Order of two Bloch levels at Γ in a rectangular lattice with plane group p2gg

A particle in the infinite continuum has H = −∇² + V, with

V = 2.5 C₁ − 1.5 C₂ + 2 C₃
C₁ = cos x cos y
C₂ = cos 2x
C₃ = sin 2x sin y

The coordinates are the phases bᵢ·r of the cell's reciprocal basis, so ∇² = ∂x² + 2∂y², with energies in units of ħ²b₁²/2m. Reciprocal vectors G = (h, j) have integer entries, and |G|² = h² + 2j².

At Bloch vector k = (0, 0), sector A is even under (x, y) → (−x + π, y + π), and odd under (x + π, −y + π). Sector B is even under (−x, −y), and odd under (−x + π, y + π). Bound their lowest levels, E_A and E_B, and Δ = E_B − E_A.

Bounds are rounded outwards (lower ones down, upper ones up). Percentages, and bounds on Δ for this V, come from the printed numbers.

Term by term V ≥ −(2.5×1 + 1.5×1 + 2×1) = −6, and subdividing the cell proves V ≥ v = −4.01.

Sector A has symmetrized waves of kinetic energy 1, 3, 6, …, of which nine are needed.

function | kinetic energy t | mean square
f₁ = sin x | 1 | 1/2
f₂ = cos x sin y | 3 | 1/4
f₃ = sin 2x cos y | 6 | 1/4
f₄ = sin 2y | 8 | 1/2
f₅ = sin 3x | 9 | 1/2
f₆ = sin x cos 2y | 9 | 1/4
f₇ = cos 3x sin y | 11 | 1/4
f₈ = cos 2x sin 2y | 12 | 1/4
f₉ = sin 3x cos 2y | 17 | 1/4

C₁f₁ = (1/2) f₃
C₂f₁ = −(1/2) f₁ + (1/2) f₅
C₃f₁ = (1/2) f₂ − (1/2) f₇
Vf₁ = 0.75 f₁ + f₂ + 1.25 f₃ − 0.75 f₅ − f₇
C₁f₂ = (1/4) f₄ + (1/4) f₈
C₂f₂ = (1/2) f₂ + (1/2) f₇
C₃f₂ = (1/4) f₁ + (1/4) f₅ − (1/4) f₆ − (1/4) f₉
Vf₂ = 0.5 f₁ − 0.75 f₂ + 0.625 f₄ + 0.5 f₅ − 0.5 f₆ − 0.75 f₇ + 0.625 f₈ − 0.5 f₉

So f₁ has energy θ = 1 + 0.75 = 1.75, and squared couplings (after normalization) w₂ = 1²/2 = 0.5, w₃ = 1.25²/2 = 0.78125, w₅ = 0.75² = 0.5625 and w₇ = 1²/2 = 0.5. Orthogonal to f₁ and f₂, H ≥ t + v ≥ 6 − 4.01 = 1.99. So E = 0.53 is a lower bound if the Schur complement of H − E on f₁ and f₂ is nonnegative. Each other function lowers that by at most the product of its couplings over t + v − E, which leaves 1/2 × [[a, b], [b, c]], with
a = 1.22 − 0.78125/1.46 − 0.5625/4.46 − 0.5/6.46 ≥ 0.481
c = 0.86 − 0.390625/3.46 − 0.375/4.46 − 0.28125/6.46 − 0.1953125/7.46 − 0.125/12.46 ≥ 0.583
|b| = |0.5 + 0.375/4.46 − 0.375/6.46| ≤ 0.527
As a > 0 and ac ≥ b², E_A ≥ 0.53. From above, f₁ + u f₂ has energy (1.75 + u + 1.125 u²)/(1 + 0.5 u²), and u = −1 gives E_A ≤ 1.25.

Sector B starts at t = 1, 2, 3, …, of which eight are needed.

function | t | mean square
g₁ = cos x | 1 | 1/2
g₂ = cos y | 2 | 1/2
g₃ = sin x sin y | 3 | 1/4
g₄ = cos 2x cos y | 6 | 1/4
g₅ = cos 3x | 9 | 1/2
g₆ = cos x cos 2y | 9 | 1/4
g₇ = sin 3x sin y | 11 | 1/4
g₈ = sin 2x sin 2y | 12 | 1/4

C₁g₁ = (1/2) g₂ + (1/2) g₄
C₂g₁ = (1/2) g₁ + (1/2) g₅
C₃g₁ = (1/2) g₃ + (1/2) g₇
Vg₁ = −0.75 g₁ + 1.25 g₂ + g₃ + 1.25 g₄ − 0.75 g₅ + g₇
C₁g₂ = (1/2) g₁ + (1/2) g₆
C₂g₂ = g₄
C₃g₂ = (1/2) g₈
Vg₂ = 1.25 g₁ − 1.5 g₄ + 1.25 g₆ + g₈

Here θ = 1 − 0.75 = 0.25, and w₂ = 1.25² = 1.5625, w₃ = 1²/2 = 0.5, w₄ = 1.25²/2 = 0.78125, w₅ = 0.75² = 0.5625 and w₇ = 1²/2 = 0.5. Keeping g₁ and g₂, with E = −1.64 below 3 − 4.01:
a = 1.89 − 0.5/0.63 − 0.78125/3.63 − 0.5625/6.63 − 0.5/8.63 ≥ 0.738
c = 3.64 − 1.125/3.63 − 0.78125/6.63 − 0.5/9.63 ≥ 3.16
|b| = |1.25 + 0.9375/3.63| ≤ 1.509
As a > 0 and ac ≥ b², E_B ≥ −1.64. From above, g₁ + u g₂ has energy (0.25 + 2.5 u + 2 u²)/(1 + u²), and u = −0.52 gives E_B ≤ −0.40.

So far −2.89 ≤ Δ ≤ −0.93, which already puts B lower. Now let P project on a sector's n functions of least kinetic energy, listed above or not. Ritz's upper bound ignores the rest. Schur's lower bound keeps the couplings to them, but lowers V to −4.01 among them. Aronszajn's lowers W = V + 4.01 ≥ 0 to WP(PWP)⁻¹PW, and also bounds the second level, which Temple's inequality needs.

sector | n | Ritz (upper) | Schur | Aronszajn | Temple | (upper − best lower)/splitting | time
A | 1 | 1.75 | −1.21 | −1.09 | no bound | 161% | 3 ms
A | 3 | 1.14 | 0.67 | 0.76 | −0.62 | 22% | 3 ms
A | 7 | 0.920 | 0.881 | 0.885 | 0.694 | 2.0% | 3 ms
A | 16 | 0.893246 | 0.893194 | 0.893195 | 0.892189 | 0.0029% | 4 ms
A | 36 | 0.89320044 | 0.89320042 | 0.89320042 | 0.89319992 | 1.1×10⁻⁶% | 5 ms
B | 1 | 0.25 | −2.68 | −2.19 | no bound | 139% | 3 ms
B | 3 | −0.49 | −1.17 | −1.02 | −1.57 | 30% | 3 ms
B | 7 | −0.845 | −0.876 | −0.874 | −0.948 | 1.6% | 4 ms
B | 17 | −0.867284 | −0.867385 | −0.867382 | −0.868274 | 0.0056% | 3 ms
B | 38 | −0.86737465 | −0.86737466 | −0.86737466 | −0.86737484 | 5.7×10⁻⁷% | 5 ms

Hence −1.76057510 ≤ Δ ≤ −1.76057507, and B is lower. Among all the levels at this k (uncertified), E_A is band 3 and E_B is band 2.

First-order perturbation theory gives Δ = −1.5. Second order gives 1.75 − 0.5/2 − 0.78125/5 − 0.5625/8 − 0.5/10 ≈ 1.223 for A, which is provably too high, by about 19% of |Δ|. For B it gives 0.25 − 1.5625/1 − 0.5/2 − 0.78125/5 − 0.5625/8 − 0.5/10 ≈ −1.839, which is provably too low, by about 55% of |Δ|.

With λV in place of V, the two unrounded second-order sums predict Δ ≈ −1.5 λ − 1.5625 λ².

λ | predicted | certified Δ
−1 | −0.0625 | [0.441, 0.442]
0.25 | −0.473 | [−0.450, −0.449]
0.5 | −1.14 | [−0.951, −0.950]
1 | −3.06 | [−1.77, −1.76]
2 | −9.25 | [−2.66, −2.65]
4 | −31.0 | [−3.72, −3.71]